Bounds along a uniform stretch of BeHe₂⁶⁺ (equilateral triangle)

Two electrons move in the continuum around fixed nuclei: Be, He(1) and He(2) form an equilateral triangle of side R. In atomic units Ĥ = h₁ + h₂ + 1/r₁₂ + 20/R, with h = −∇²/2 − 4/r_Be − 2/r_He(1) − 2/r_He(2), and the last term of Ĥ is the Coulomb energy among the centres. A third electron is also added, with its own h and repulsions. The point group is C2v, with Be at (0, 0, 0.43)R, He(1) at (0, 0.50, −0.43)R and He(2) at (0, −0.50, −0.43)R. Enclose the lowest singlet, triplet, doublet and quartet at R = 0.6, 1 and 1.5, and the two-electron levels between those sizes.

Bounds are rounded outwards (lower ones down, upper ones up), with a²L rounded down and the tangents' coefficients up. Gaps come from the printed numbers.

Certified lower bounds on the lowest few levels of h are:

R | 1a₁ | 2a₁ | 1b₂ | 1b₁
0.6 | −15.126 | −8.714 | −7.428 | −6.371
1 | −12.141 | −7.839 | −6.505 | −5.362
1.5 | −10.695 | −6.448 | −5.551 | −4.510

The electrons' repulsion is positive, so filling those levels gives a lower bound, called bare. Bazley's bound restores part of the repulsion, by the Cauchy–Schwarz inequality 1/r₁₂ ≥ (Q r₁₂ Q)⁻¹ on a set Q of orbital pairs. Correlated Gaussians give the upper bound. If that lies below Bazley's bound ρ on the next level of the same symmetry (or a later one, if several are treated together), their residual, weighted by the inverse kinetic energy, gives a third lower bound (Temple and Lehmann). The lowest singlet has no node and so is totally symmetric, while for other spins the lower bounds are taken over every symmetry and Gaussians are tried in the likeliest. The leading configurations' weights are uncertified. These first tables omit the Coulomb energy among the centres, and give in brackets the gap to the upper bound as a share of the trial function's mean electron repulsion W.

R | lowest singlet found | W | bare | Bazley | ρ | best enclosure
0.6 | ¹A₁ (1a₁)² 99% | 2.239 | −30.252 | −28.046 (7.1%) | −21.989 | [−27.8864470, −27.8864320] (0.00067%)
1 | ¹A₁ (1a₁)² 97% | 2.052 | −24.282 | −22.234 (9.1%) | −18.655 | [−22.0471442, −22.0471114] (0.0016%)
1.5 | ¹A₁ (1a₁)² 97% | 2.143 | −21.390 | −19.300 (11%) | −16.298 | [−19.0716810, −19.0716207] (0.0028%)

R | lowest triplet found | W | bare | Bazley | ρ | best enclosure
0.6 | ³A₁ 1a₁ 2a₁ over 99% | 1.315 | −23.840 | −22.519 (2.1%) | −19.475 | [−22.491253, −22.491117] (0.010%)
1 | ³A₁ 1a₁ 2a₁ over 99% | 1.004 | −19.980 | −18.968 (2.3%) | −15.78 | [−18.9450690, −18.9450002] (0.0069%)
1.5 | ³A₁ 1a₁ 2a₁ 99% | 0.749 | −17.143 | −16.385 (2.5%) | −13.798 | [−16.3661183, −16.3660606] (0.0077%)

R | lowest doublet found | W | bare | Bazley | ρ | best enclosure
0.6 | ²A₁ | 5.002 | −38.966 | −33.915 (5.1%) | −31.46 | [−33.7374, −33.6590] (1.6%)
1 | ²A₁ | 4.183 | −32.121 | −27.928 (6.2%) | −25.063 | [−27.67562, −27.66813] (0.18%)
1.5 | ²A₁ | 3.636 | −27.838 | −24.221 (7.3%) | −21.688 | [−23.9729, −23.9541] (0.52%)

R | lowest quartet found | W | bare | Bazley | ρ | best enclosure
0.6 | ⁴B₂ | 3.579 | −31.268 | −27.594 (1.9%) | −24.891 | [−27.5431, −27.5272] (0.44%)
1 | ⁴B₂ | 2.806 | −26.485 | −23.640 (2.7%) | −21.391 | [−23.6003, −23.5633] (1.3%)
1.5 | ⁴B₂ | 2.101 | −22.694 | −20.551 (2.2%) | −18.877 | [−20.5324, −20.5039] (1.4%)

R | triplet − singlet with Bazley's bounds | with the best
0.6 | [5.3674320, 5.554883] | [5.3951790, 5.3953300]
1 | [3.0791114, 3.2889998] | [3.1020424, 3.1021440]
1.5 | [2.6866207, 2.9339394] | [2.7055024, 2.7056204]

Scaling lengths by R turns R²Ĥ into a kinetic energy plus R times a fixed potential, so for the total energy R²E is concave. At each size a, adding the centres' unrounded energy gives totals L ≤ E ≤ U. Chords of a²L bound R²E from below, and the trial function, of kinetic energy T, gives the tangent a²T + a(U − T)R from above. U is raised by 0.0001, which covers the rounding of T for R ≥ a/2.

a | singlet [L, U] | T | a²L | tangent | halfway to the next size
0.6 | [5.4468, 5.4471] | 14.4580 | 1.9608 | 5.2049 − 5.4065R | E(0.8) ∈ [−0.1, 1.4]
1 | [−2.0472, −2.0470] | 12.8870 | −2.0472 | 12.8870 − 14.9340R | E(1.25) ∈ [−4.8, −3.6]
1.5 | [−5.7384, −5.7381] | 13.3690 | −12.9114 | 30.0803 − 28.6606R | —

a | triplet [L, U] | T | a²L | tangent | halfway to the next size
0.6 | [10.8420, 10.8424] | 15.4109 | 3.9031 | 5.5480 − 2.7411R | E(0.8) ∈ [3.8, 5.2]
1 | [1.0549, 1.0551] | 12.2163 | 1.0549 | 12.2163 − 11.1612R | E(1.25) ∈ [−1.85, −1.12]
1.5 | [−3.0328, −3.0326] | 10.4778 | −6.8238 | 23.5751 − 20.2656R | —